Choosing N-representability conditions beyond P, Q and G: 10 electrons in 8 orbitals of the molecule C=C1N=CO1 with its C4–H8 bond stretched to 1.25 Å

The molecule C₃H₃NO (SMILES C=C1N=CO1, with its heavy atoms numbered from the left), with its C4–H8 bond stretched from 1.07 to 1.25 Å. Bond lengths in Å: C1–C2 1.31; N–C4 1.29. We keep 10 electrons in 8 atom-centred combinations of RHF/6-31G* orbitals, and freeze the other 26. They are 1 = sp(C4→H8), 2 = s(H8), 3 = sp(N), 4 = p(O), 5 = p(N), 6 = p(C4), 7 = p(C1), 8 = p(C2).

H = Σ h_pq E_pq + ½ Σ (pq|rs)(E_pq E_rs − δ_qr E_ps), where E_pq = a_p†a_q + b_p†b_q, and a and b annihilate up and down electrons. Our bounds are for this finite model, defined by these rounded integrals, with h_pq = h_qp, (pq|rs) = (qp|rs) = (rs|pq) and all others zero. Repulsion integrals under 2 were replaced by their mean field. All energies are in millihartree.
h11 = −3495, h22 = −2589, h33 = −3703, h44 = −3341, h55 = −3649, h66 = −3402, h77 = −2150, h88 = −2993, h12 = −304, h13 = −25, h23 = 20, h45 = −21, h46 = −106, h47 = 10, h48 = −102, h56 = −105, h57 = 5, h58 = −102, h67 = −2, h68 = −49, h78 = −117
(11|11) = 819, (11|22) = 469, (11|33) = 285, (11|44) = 319, (11|55) = 318, (11|66) = 614, (11|77) = 149, (11|88) = 231, (22|22) = 768, (22|33) = 206, (22|44) = 221, (22|55) = 219, (22|66) = 351, (22|77) = 119, (22|88) = 169, (33|33) = 757, (33|44) = 219, (33|55) = 641, (33|66) = 310, (33|77) = 189, (33|88) = 291, (44|44) = 801, (44|55) = 248, (44|66) = 341, (44|77) = 204, (44|88) = 332, (55|55) = 727, (55|66) = 358, (55|77) = 198, (55|88) = 329, (66|66) = 630, (66|77) = 163, (66|88) = 262, (77|77) = 607, (77|88) = 344, (88|88) = 650
(12|12) = 12, (13|13) = 2, (15|15) = 2, (16|16) = 73, (26|26) = 3, (35|35) = 82, (36|36) = 3, (46|46) = 4, (48|48) = 3, (56|56) = 6, (58|58) = 4, (78|78) = 7
(11|13) = −7, (11|23) = −4, (11|45) = 2, (11|46) = −8, (11|56) = −16, (11|67) = 6, (11|68) = −2, (11|78) = −4, (22|12) = 11, (22|13) = −5, (22|23) = −2, (22|46) = −4, (22|56) = −7, (22|67) = 2, (22|68) = −2, (22|78) = −2, (33|12) = −6, (33|13) = −3, (33|23) = 5, (33|45) = 9, (33|46) = −4, (33|48) = −2, (33|56) = −16, (33|57) = 4, (33|58) = −8, (33|68) = 5, (33|78) = −4, (44|12) = −8, (44|13) = 3, (44|23) = −3, (44|45) = 10, (44|46) = −4, (44|47) = 3, (44|48) = −4, (44|56) = −3, (44|58) = −2, (44|68) = 5, (44|78) = −6, (55|12) = −7, (55|23) = 2, (55|45) = 10, (55|46) = −3, (55|48) = −2, (55|56) = −10, (55|57) = 4, (55|58) = −4, (55|68) = 7, (55|78) = −6, (66|12) = −12, (66|23) = −4, (66|45) = 2, (66|46) = −2, (66|48) = 3, (66|56) = −6, (66|58) = 2, (66|67) = 5, (66|68) = 2, (66|78) = −5, (77|12) = −3, (77|13) = 2, (77|47) = 3, (77|48) = −4, (77|57) = 3, (77|58) = −5, (77|67) = 5, (77|68) = −4, (77|78) = −8, (88|12) = −7, (88|13) = 5, (88|45) = 2, (88|46) = 3, (88|48) = −3, (88|56) = 3, (88|58) = −5, (88|78) = −11
(14|16) = −5, (15|16) = −8, (15|35) = −3, (16|17) = 2, (16|18) = −2, (16|26) = 3, (16|35) = 6, (16|36) = −6, (26|35) = 2, (35|36) = −8, (35|38) = −5

How cheaply can we bound the energy E of the lowest singlet to within 0.3? The variational 2-RDM (two-electron reduced density matrix) lower bound, or bootstrap, is a semidefinite program. Its unknowns are the one- and two-body moments (expectation values), and it minimizes ⟨H⟩ under conditions that the true state meets. The moments that it finds, the minimizer, need not be those of any state. They can be taken real, and averaged over spin rotations and the changes of orbitals' signs that leave H unchanged. We start with the sum rules ⟨N⟩ = 10, ⟨E_pq N⟩ = 10⟨E_pq⟩ and ⟨S²⟩ = 0, and with ⟨O†O⟩ ≥ 0 for every O that removes two electrons (the P condition), adds two (Q) or moves one (G). At each step we try further conditions, going on to larger ones, up to a limit, if none gains much. We shortlist them by their results, and from that list keep the cheapest that meets the target, or else the cheapest that gains at least half as much as the best.

For orbital 1, say, n1 = E11, m1 = 2 − n1, q1 = n1 − 1, S1 is its spin, and z1 and s1 project on zero and single occupation. A configuration lists the number of electrons in each orbital. The upper bound comes from a trial state, here the lowest singlet eigenvector, at −19698.570. Its main configurations, with their weights rounded down, are 11221111 22.0%, 20221111 9.6%, 11222011 7.5%, 11221120 5.0%, 02221111 5.0%, 11221102 4.4%. Numbers are computed in floating point unless they are called proved. Proved bounds are rounded outwards. Unproved energies and gains can be off by 1 in their last digit, as we round them so that they add up. Working uses the printed numbers, an expectation value given without working uses the unrounded moments, and a 0 may be a small number rounded.

Step 1. P, Q and G give −19704.890, which leaves a gap of 6.320. We show a few of the moments, rounded, in units of 10⁻⁴. We mostly pick ones that differ a lot from the trial state's, or that a test below depends on.
moment | meaning | trial state | minimizer
q1q6 | excess electrons in sp(C4→H8) times excess electrons in p(C4) | −421 | −504
S1·S2 | spin correlation of sp(C4→H8) and s(H8) | −4431 | −4475
S2·S5 | spin correlation of s(H8) and p(N) | 176 | 238
S2·S6 | spin correlation of s(H8) and p(C4) | −225 | −339
S5·S8 | spin correlation of p(N) and p(C2) | −529 | −683
E85 | an electron from p(N) to p(C2) | 2744 | 2869
E61² | a pair from sp(C4→H8) to p(C4) | −107 | −208
Against the trial state, the minimizer changes the terms of H that move no electrons by −8.47. Among the others, it saves most on moving an electron from p(N) to p(C2) (−3.22).

To find the numbered tests, we scan thousands of simple inequalities at the minimizer, and pick a few that it breaks, favouring short ones with a large estimated gain. For contrast, we sometimes add one that it meets.

(1) Let T = S1 + S2 + S3, the spin of sp(C4→H8), s(H8) and sp(N), and X = s2 − s1 − s3. If just 2 is singly occupied, X = 1 and a spin is left over, so T² ≥ ¾. Otherwise X ≤ 0. So T² ≥ ¾X.
⟨T² − ¾X⟩ = ⟨(3/2) s1 + (3/2) s3 + 2 S1·S2 + 2 S1·S3 + 2 S2·S3⟩ = (3/2)(5973) + (3/2)(34) + 2(−4475) + 2(−6) + 2(−14) = 20.5, so it holds. The trial state gives 46.

Erdahl's T2 condition is ⟨O†O + OO†⟩ ≥ 0 for any sum O of products of a creator followed by two annihilators. The three-body terms cancel.
(2) This tests the amplitude for moving two electrons from sp(C4→H8) and p(N) to s(H8) and p(C2) with the T2 operators u = E52a1, v = E51a2 and w = E81a1, writing (u,v) for ⟨u†v + vu†⟩.
(u,u) = ⟨½ + ½ q1q2 − ½ q1q5 − ½ q2q5 − 2 S2·S5⟩ = 5000 + ½(−3995) − ½(479) − ½(−439) − 2(238) = 2506.5
(v,v) = ⟨½ + ½ q1q2 − ½ q1q5 − ½ q2q5 − 2 S1·S5⟩ = 5000 + ½(−3995) − ½(479) − ½(−439) − 2(−239) = 3460.5
(w,w) = ⟨½ − ½ s1 − ½ q1q8⟩ = 5000 − ½(5973) − ½(−51) = 2039
(u,v) = ⟨−¼ − ¼ q1q2 + ¼ q1q5 + ¼ q2q5 − S1·S2 + S1·S5 + S2·S5⟩ = −2500 − ¼(−3995) + ¼(479) + ¼(−439) − (−4475) + (−239) + 238 ≈ 2983
(u,w) = ⟨½ E81E25⟩ = ½(−1512) = −756
(v,w) = ⟨−½ E21E85 − ½ E81E25⟩ = −½(2713) − ½(−1512) = −600.5
For O = 11u − 9v + w, (O,O) = 121(2506.5) + 81(3460.5) + 2039 − 198(2983) + 22(−756) − 18(−600.5) = −10831, which is impossible. The trial state gives 8785. Mixing in 10831/19616 ≈ 55% of the trial state would repair it, so alone it can close at most that much of the gap.

(3) An odd number of electrons in sp(C4→H8), s(H8) and p(C4) leaves a net spin. With Y = q1 + q2 + q6 and T = S1 + S2 + S6, Y + 2Tz is odd, so its square is at least 1, and averaging over rotations gives 3Y² + 4T² ≥ 3.
⟨Y²⟩ = ⟨3 − s1 − s2 − s6 + 2 q1q2 + 2 q1q6 + 2 q2q6⟩ = 30000 − 5973 − 5997 − 6520 + 2(−3995) + 2(−504) + 2(463) = 3438
⟨T²⟩ = ⟨¾ s1 + ¾ s2 + ¾ s6 + 2 S1·S2 + 2 S1·S6 + 2 S2·S6⟩ = ¾(5973) + ¾(5997) + ¾(6520) + 2(−4475) + 2(317) + 2(−339) = 4873.5
⟨3Y² + 4T² − 3⟩ = 3(3438) + 4(4873.5) − 30000 = −192, which is impossible. The trial state gives 78. So alone it can close at most 192/270 ≈ 71% of the gap.

T1 is like T2, but for products of three annihilators. Braces limit O to some orbitals. Three sets in braces give the orbitals for each of O's three factors. Doublet or quartet limits O to that spin. We can ask that a few orbitals have a positive reduced density matrix, with only the electron numbers and spins that the other orbitals can complete. Its higher moments are new unknowns, shared with any other condition on those orbitals.
A condition's cost is its number of Lagrange multipliers: one for an equation or inequality, and r(r + 1)/2 for each spin block with r rows, which makes 6304 for P, Q and G. Its least eigenvalue is that of its matrix at the current minimizer, in the moments' units, with a row for each distinct product of operators. Its gain is the rise in the bound when we add it and solve again. A density matrix has a row for each allowed state. Higher moments are chosen to make the least eigenvalue as large as possible, even where kept conditions share them.
To search for good orbitals for a type of condition, we estimate the gains of many choices, solve with up to three of the most promising, and list the best. Other candidates may just take the orbitals of a numbered test. In all we solve with 14 conditions, and list 9.
condition | cost | least eigenvalue | gain
(2) alone | 1 | – | 0.189
(3) alone | 1 | – | 0.136
(3) for every choice of orbitals | 56 | – | 0.136
density matrix of {1,2,3} | 105 | −0.63 | 0.114
T1 on {1,2,3,6} | 220 | −25 | 0.942
T2 on {1,2,6} | 423 | −35 | 0.736
quartet T2 on {1,2,5,6}†{1,5,6,8}{2,5,6,8} | 820 | −41 | 1.358
density matrix of {1,2,3,6} | 902 | −0.89 | 2.248
T2 on {1,2,3,4,5,6,7}†{1,2}{2,6} | 1456 | −54 | 1.551
We keep quartet T2 on {1,2,5,6}†{1,5,6,8}{2,5,6,8}, and the gap falls to 4.962.

Step 2.
moment | meaning | trial state | minimizer
S1·S6 | spin correlation of sp(C4→H8) and p(C4) | 209 | 301
S2·S6 | spin correlation of s(H8) and p(C4) | −225 | −321
S5·S8 | spin correlation of p(N) and p(C2) | −529 | −686
E84 | an electron from p(O) to p(C2) | 2125 | 2152
E85 | an electron from p(N) to p(C2) | 2744 | 2879

We solve with 8 conditions, and list 5.
condition | cost | least eigenvalue | gain
density matrix of {6,7,8} | 105 | −2.6 | 0.455
quartet T2 on {5,6,7,8} | 300 | −31 | 0.380
T2 on {5,6,7,8}†{8}{4,5,7} | 378 | −18 | 0.139
density matrices of {1,2,3}, {1,2,6}, {5,7,8} and {6,7,8} | 420 | −2.6 | 1.151
T2 on {6,7,8} | 423 | −9.8 | 0.032
We keep the density matrices of {1,2,3}, {1,2,6}, {5,7,8} and {6,7,8}, and the gap falls to 3.811.

Step 3.
moment | meaning | trial state | minimizer
q1q6 | excess electrons in sp(C4→H8) times excess electrons in p(C4) | −421 | −483
S2·S6 | spin correlation of s(H8) and p(C4) | −225 | −286
S5·S8 | spin correlation of p(N) and p(C2) | −529 | −631
E84 | an electron from p(O) to p(C2) | 2125 | 2167
E85 | an electron from p(N) to p(C2) | 2744 | 2843

(4) An odd number of electrons in sp(C4→H8), s(H8), sp(N) and p(C4) leaves a net spin. With Y = q1 + q2 − m3 + q6 and T = S1 + S2 + S3 + S6, Y + 2Tz is odd, so 3Y² + 4T² ≥ 3.
⟨Y²⟩ = ⟨3 + m3 − s1 − s2 + 2 z3 − s6 + 2 q1q2 − 2 q1m3 + 2 q1q6 − 2 q2m3 + 2 q2q6 − 2 m3q6⟩ = 3493
⟨T²⟩ = ⟨¾ s1 + ¾ s2 + ¾ s3 + ¾ s6 + 2 S1·S2 + 2 S1·S3 + 2 S1·S6 + 2 S2·S3 + 2 S2·S6 + 2 S3·S6⟩ = 4858
⟨3Y² + 4T² − 3⟩ = 3(3493) + 4(4858) − 30000 = −89, which is impossible. The trial state gives 20.2. So alone it can close at most 89/109.2 ≈ 82% of the gap.

We solve with 12 conditions, and list 8.
condition | cost | least eigenvalue | gain
(4) alone | 1 | – | 0.048
density matrix of {6,7,8} | 105 | 0 | 0.000
density matrices of {1,2,4}, {1,2,5}, {4,5,6} and {5,6,8} | 420 | −0.75 | 0.355
T2 on {5,6,8} | 423 | −2.5 | 0.006
T2 on {4,5,6,7,8}†{1,2}{2,3} | 750 | −49 | 0.684
density matrix of {1,2,3,6} | 902 | −0.15 | 0.289
density matrix of {4,5,7,8} | 902 | −0.67 | 1.024
quartet T2 on {4,5,6,7,8} | 1275 | −55 | 1.596
The last addition has cut the gain of the density matrix of {6,7,8} from 0.455 to 0.000. We keep the density matrix of {4,5,7,8}, and the gap falls to 2.787.

Step 4.
moment | meaning | trial state | minimizer
S1·S6 | spin correlation of sp(C4→H8) and p(C4) | 209 | 254
S1·S7 | spin correlation of sp(C4→H8) and p(C1) | −56 | −98
S2·S6 | spin correlation of s(H8) and p(C4) | −225 | −277
E84 | an electron from p(O) to p(C2) | 2125 | 2154
E85 | an electron from p(N) to p(C2) | 2744 | 2811
Against the trial state, the minimizer changes the terms of H that move no electrons by −2.17. Among the others, it saves most on moving an electron from p(N) to p(C2) (−1.72), then an electron from p(O) to p(C2) (−0.68), then an electron from p(O) to p(C4) (−0.54).

We solve with 15 conditions, and list 8.
condition | cost | least eigenvalue | gain
quartet T2 on {6,8}†{4,6,7,8}{5,6,7,8} | 210 | −11 | 0.087
T2 on {4,5,6,8}†{1}{1,2,3} | 246 | −36 | 0.501
density matrices of {1,2,4}, {1,2,5}, {1,2,7} and {1,2,8} | 420 | −1.2 | 0.153
T2 on {1,2,5} | 423 | −11 | 0.072
T1 on {4,5,6,7,8} | 875 | −25 | 0.492
density matrix of {1,2,5,6} | 902 | −0.58 | 0.611
T1 on {1,2,3,5,6,8} | 2695 | −26 | 0.579
T2 on {1,2,4,5,6,7,8}†{2}{1,2,3,5,6,7} | 3633 | −37 | 0.772
We keep T2 on {4,5,6,8}†{1}{1,2,3}, and the gap falls to 2.286.

Step 5.
moment | meaning | trial state | minimizer
S1·S7 | spin correlation of sp(C4→H8) and p(C1) | −56 | −97
S2·S6 | spin correlation of s(H8) and p(C4) | −225 | −271
S2·S7 | spin correlation of s(H8) and p(C1) | 52 | 92
E84 | an electron from p(O) to p(C2) | 2125 | 2154
E85 | an electron from p(N) to p(C2) | 2744 | 2799

T2′ extends T2 by letting each of its two squares add its own single annihilators, on any of the same orbitals, to O.
We solve with 10 conditions, and list 7.
condition | cost | least eigenvalue | gain
density matrices of {1,2,4}, {1,2,5}, {1,2,7} and {1,2,8} | 420 | 0.02 | 0.000
T2 on {4,5,6,7,8}†{1,2}{1,3} | 750 | −19 | 0.110
density matrix of {4,5,6,8} | 902 | −0.38 | 0.314
quartet T2 on {1,2,3,4,5,6,7,8}†{1,5,6,7}{2,5,6,7} | 3240 | −17 | 0.162
T1 on {1,2,3,4,5,6,8} | 6958 | −19 | 0.735
quartet T2 on {1,2,3,4,5,6,7,8}†{1,5,6,7,8}{2,5,6,7,8} | 7260 | −27 | 0.436
T2′ on {1,2,4,5,6,7,8}†{2,5}{1,2,5,6,7} | 9226 | −31 | 0.439
We keep T1 on {1,2,3,4,5,6,8}, and the gap falls to 1.551.

Step 6.
moment | meaning | trial state | minimizer
S1·S8 | spin correlation of sp(C4→H8) and p(C2) | 23 | −7
S2·S6 | spin correlation of s(H8) and p(C4) | −225 | −253
S2·S8 | spin correlation of s(H8) and p(C2) | −22 | 9
E84 | an electron from p(O) to p(C2) | 2125 | 2157
E85 | an electron from p(N) to p(C2) | 2744 | 2777

We solve with 12 conditions, and list 9.
condition | cost | least eigenvalue | gain
density matrix of {4,5,6,8} | 902 | −0.19 | 0.193
T2 on {4,5,6,8} | 2380 | −1.9 | 0.010
quartet T2 on {1,2,4,5,6,7,8}†{2,6,7,8}{5,6,7,8} | 2485 | −11 | 0.083
T2 on {4,5,6,7,8} | 9150 | −23 | 0.279
T2′ on {1,4,5,6,8} | 10455 | −18 | 0.268
all of T1 | 15792 | −46 | 0.470
T2′ on {1,2,3,5,6,7,8}†{2,6,8}{2,3,4,5,6} | 23271 | −17 | 0.357
T2′ on {1,3,4,5,6,8} | 30201 | −24 | 0.663
T2′ on {1,2,4,5,6,8}†{1,2,5,6,8}{1,2,3,4,5,6} | 46041 | −24 | 0.830
We keep all of T1, and the gap falls to 1.081.

Step 7.
moment | meaning | trial state | minimizer
S1·S8 | spin correlation of sp(C4→H8) and p(C2) | 23 | −7
S2·S7 | spin correlation of s(H8) and p(C1) | 52 | 33
S2·S8 | spin correlation of s(H8) and p(C2) | −22 | 14
E84 | an electron from p(O) to p(C2) | 2125 | 2146
E85 | an electron from p(N) to p(C2) | 2744 | 2764
Against the trial state, the minimizer changes the terms of H that move no electrons by −1.18. Among the others, it saves most on moving an electron from p(N) to p(C2) (−0.51), then an electron from p(O) to p(C2) (−0.48), then a pair from sp(N) to p(N) (−0.17).

We solve with 5 conditions, and list 4.
condition | cost | least eigenvalue | gain
density matrix of {5,6,7,8} | 902 | −0.07 | 0.079
quartet T2 | 25200 | −5.4 | 0.364
T2 on {3,4,5,6,7,8} | 27531 | −5.7 | 0.184
T2′ on {1,2,4,5,6,8}†{1,2,5,6,8}{1,2,3,4,5,6} | 46041 | −12 | 0.487
We keep quartet T2, and the gap falls to 0.717.

Step 8.
moment | meaning | trial state | minimizer
S1·S8 | spin correlation of sp(C4→H8) and p(C2) | 23 | 4
S2·S7 | spin correlation of s(H8) and p(C1) | 52 | 41
S2·S8 | spin correlation of s(H8) and p(C2) | −22 | −1
E84 | an electron from p(O) to p(C2) | 2125 | 2135
E85 | an electron from p(N) to p(C2) | 2744 | 2761

condition | cost | least eigenvalue | gain
T2 on {1,2,5,6,7,8} | 27531 | −2.7 | 0.018
T2 on {1,2,4,5,6,7,8}†{1,5,6,7,8}{1,2,4,5,6,7,8} | 59640 | −5.9 | 0.178
We keep T2 on {1,2,4,5,6,7,8}†{1,5,6,7,8}{1,2,4,5,6,7,8}, and the gap falls to 0.539.

We stop here, at our limit of eight steps.

These eight additions cost 109978, and fall short of the target. Leaving out each addition in turn would lose 0.000, 0.023, 0.042, 0.000, 0.000, 0.041, 0.126 and 0.178. For comparison, P, Q and G would leave 1.607 with all of T1 at a cost of 15792, or 0.087 with all of T2′ at a cost of 164856.

For the conditions that we kept, the Lagrange multipliers write H as a constant plus terms with nonnegative expectation values (a sum-of-squares certificate, too long to print). Rounding them and the trial state, checking in exact arithmetic and rounding the result outwards proves −19699.110 ≤ E ≤ −19698.569.
Evaluating the certificate in the trial state shows where the remaining gap is, rounded so as to add up: 0.004 in P, 0.032 in Q, 0.152 in G, 0.014 in the density matrices of {1,2,3}, {1,2,6}, {5,7,8} and {6,7,8}, 0.022 in the density matrix of {4,5,7,8}, 0.078 in all of T1, 0.095 in quartet T2 and 0.142 in T2 on {1,2,4,5,6,7,8}†{1,5,6,7,8}{1,2,4,5,6,7,8}. The other conditions have under 0.001 each.